Effective mass along ∇z from the ground state's density, in a hexagonal lattice with space group P3m1

In the infinite continuum, H = −∇² + (∇²√ρ)/√ρ has ground state √ρ, where

ρ = 1 − 0.15 C₁ + 0.15 C₂
C₁ = sin x − sin y − sin(x − y)
C₂ = cos(x + z) + cos(y − z) + cos(x − y − z)

The coordinates are the phases of the reciprocal basis vectors, in which ∇² = ∂x² + ∂x∂y + ∂y² + 1.5∂z². For small k along ∇z the lowest band is φ|k|². Bound φ = m/m*, which is also a mean-field condensate's superfluid fraction at this density.

Bounds are rounded outwards (lower ones down, upper ones up). Percentages come from the printed numbers.

For periodic u, the state √ρ exp(iκ(z + u)) has energy κ²J, where J = ⟨ρ|∇(z + u)|²⟩ is a mean over the cell. The best u is exact to order κ², so φ = min J/1.5. Subdividing the cell proves 0.16 ≤ ρ ≤ 1.84, so φ ≥ 0.16. By Cauchy–Schwarz, any conserved current also gives a lower bound. A uniform one gives φ ≥ 1/⟨1/ρ⟩ ≥ 0.91, and straight streamlines (Leggett) the mean of each line's harmonic mean, φ ≥ 0.96. At fixed z, ρ averages to 1, so no u(z) improves on φ ≤ 1.

Any u has a residual r = ∇·ρ∇(z + u), and correcting it would lower J by exactly ⟨r (−∇·ρ∇)⁻¹ r⟩. Replacing ρ there by its extremes puts the minimum between J − R/0.16 and J − R/1.84, where R = ⟨r (−∇²)⁻¹ r⟩. These seven waves are needed, with −∇²f = tf:

wave | t | mean square
f₁ = sin(x + z) − sin(y − z) − sin(x − y − z) | 2.5 | 3/2
f₂ = cos z | 1.5 | 1/2
f₃ = cos(x − z) + cos(y + z) + cos(x − y + z) | 2.5 | 3/2
f₄ = [cos(2x − y) + cos(x − 2y) + cos(x + y)] cos z | 4.5 | 3/4
f₅ = cos(2x + z) + cos(2y − z) + cos(2x − 2y − z) | 5.5 | 3/2
f₆ = sin(x − 2z) − sin(y + 2z) − sin(x − y + 2z) | 7 | 3/2
f₇ = sin(2x + 2z) − sin(2y − 2z) − sin(2x − 2y − 2z) | 10 | 3/2

∇z·∇C₁ = 0 and ∇z·∇C₂ = −1.5 f₁. So u = 0 has r = −0.225 f₁ and R = 0.225²×(3/2)/2.5 ≈ 0.03038, giving 0.873 ≤ φ ≤ 0.989, which gains nothing from below. Next vary u in f₁.

−∇·(C₁∇f₁) = (9/4) f₂ − 2 f₃ + 3 f₄ − (7/4) f₅
−∇·(C₂∇f₁) = −(7/2) f₆ + (5/2) f₇

With coefficient c₁, J = 1.5 + 0.675 c₁ + 3.75 c₁². Near its minimum, u = −0.09 f₁ has J ≈ 1.46963 and
r = −0.030375 f₂ + 0.027 f₃ − 0.0405 f₄ + 0.023625 f₅ − 0.04725 f₆ + 0.03375 f₇.
Then R ≈ 0.00182 (its largest parts being 26% from f₆, 24% from f₃ and 17% from f₂), so 0.9721 ≤ φ ≤ 0.9791. The best u has the symmetry of ∇z·∇ρ, and all such waves up to a cutoff give:

symmetrized waves in u | J/1.5 ≤ | φ ≥ | φ ≤ | width/(1 − φ) | time
8 with t ≤ 2.5 | 0.9793 | 0.9744 | 0.9789 | 21% | 1 ms
19 with t ≤ 6 | 0.9790 | 0.9756 | 0.9787 | 14% | 1 ms
48 with t ≤ 13 | 0.97827 | 0.97805 | 0.97825 | 0.92% | 2 ms
108 with t ≤ 24 | 0.978216 | 0.978193 | 0.978214 | 0.096% | 3 ms
241 with t ≤ 42 | 0.9782095 | 0.9782079 | 0.9782094 | 0.0069% | 20 ms
533 with t ≤ 75 | 0.97820899 | 0.97820892 | 0.97820898 | 0.00028% | 51 ms

So 1.02227644 ≤ m*/m ≤ 1.02227651. Second order in ρ − 1 gives 1 − 0.03038/1.5, which is provably too high, by about 7.1% of 1 − φ. Along ∇x, φ lies in [0.9750, 0.9751], so that direction is heavier.

Changing the modulation gives:

ρ | second order | certified φ
1 − 0.075 C₁ + 0.075 C₂ | 0.9949 | [0.9948, 0.9949]
1 + 0.15 C₂ | 0.9798 | [0.9792, 0.9793]
1 − 0.15 C₁ | 1 | 1